50 spin-polarized electrons in a three-dimensional parabolic dot

N = 50 spin-polarized electrons have H = Σ½(pᵢ² + rᵢ²) + ΣV(rᵢⱼ) on ℝ³, in oscillator units, with V = 0.5/r for each of 1225 pair distances r. This is Hooke's atom with ω = 4 in atomic units. E is the ground-state energy.

Bounds are rounded outwards (lower ones down, upper ones up), and the constants in the tangent bound in the safe direction; a tiny safety margin can shift even round values. Gaps come from the printed numbers.

Filling shells gives 1 × 1.5 + 3 × 2.5 + 6 × 3.5 + 10 × 4.5 + 15 × 5.5 + 15 × 6.5 = 255 for V = 0, of which 253.5 is internal. Keeping fractions x of the internal kinetic energy and y of the trap leaves 253.5√(xy).

Tangent: convexity in r² gives 1/r ≥ 3/(2 × 3.75) − r²/(2 × 3.75³). Over 1225 pairs that uses 50 × 0.5/3.75³ ≤ 0.4740741 of the trap, so E ≥ 1.5 + 253.5√0.5259259 + 918.75/3.75, at least 430.34.

Pairs: give them 0.02 of the kinetic energy and 0.47 of the trap, as 0.04p²/50 + 0.47r²/100 + 0.5/r each. Its levels are certified to be at least 0.2029 in odd states. So E ≥ 1.5 + 253.5√(0.98 × 0.53) + 1225 × 0.2029 ≥ 432.74. Giving them everything, as Hall and Post do, yields 370.95.

Onsager: centre a countercharge 50 on the centre of mass, ρ = 0, filling a ball of radius 3.65. Its potential is at least 75(1 − ρ²/39.9675)/3.65, and its self-energy is 1500/3.65. Spreading each electron in a ball of radius 3.65/∛50 costs at most 0.9∛50/3.65. As field energy is positive, ΣV + 0.51412 × ½Σρᵢ² ≥ 0.5 × (616.438 − 45.420) up to rounding, so E ≥ 1.5 + 253.5√0.48588 + 285.509, at least 463.71.

From above, average the C(21, 15) determinants of least quanta at internal frequency Ω. By relative quanta q, with 1/r in units of √(Ω/2π):
q | pairs | ⟨1/r⟩ | product
1 | 78015/256 | 4/3 | 406.328
3 | 26785/64 | 1 | 418.516
5 | 40845/128 | 5/6 | 265.918
7 | 9585/64 | 35/48 | 109.204
9 | 8415/256 | 21/32 | 21.572
The sum is 1221.538, so the energy is 1.5 + 126.75(Ω + 1/Ω) + 243.662√Ω, and Ω = 0.68 gives E ≤ 475.02.

Relative to the shift 475.02 − 255, the gaps are 20% for the tangent, 19% for pairs and 5.1% for Onsager, so 463.71 ≤ E ≤ 475.02.

For other N:
N | free | tangent point | tangent bound | radius | Onsager | Ω | upper
25 | 102.5 | 3.25 | 151.26 | 3.15 | 158.58 | 0.76 | 163.23
49 | 248.5 | 3.75 | 417.43 | 3.6 | 449.42 | 0.68 | 460.46
51 | 261.5 | 3.8 | 443.36 | 3.65 | 478.15 | 0.68 | 489.72
100 | 640 | 4.45 | 1255.72 | 4.3 | 1388.41 | 0.6 | 1415.94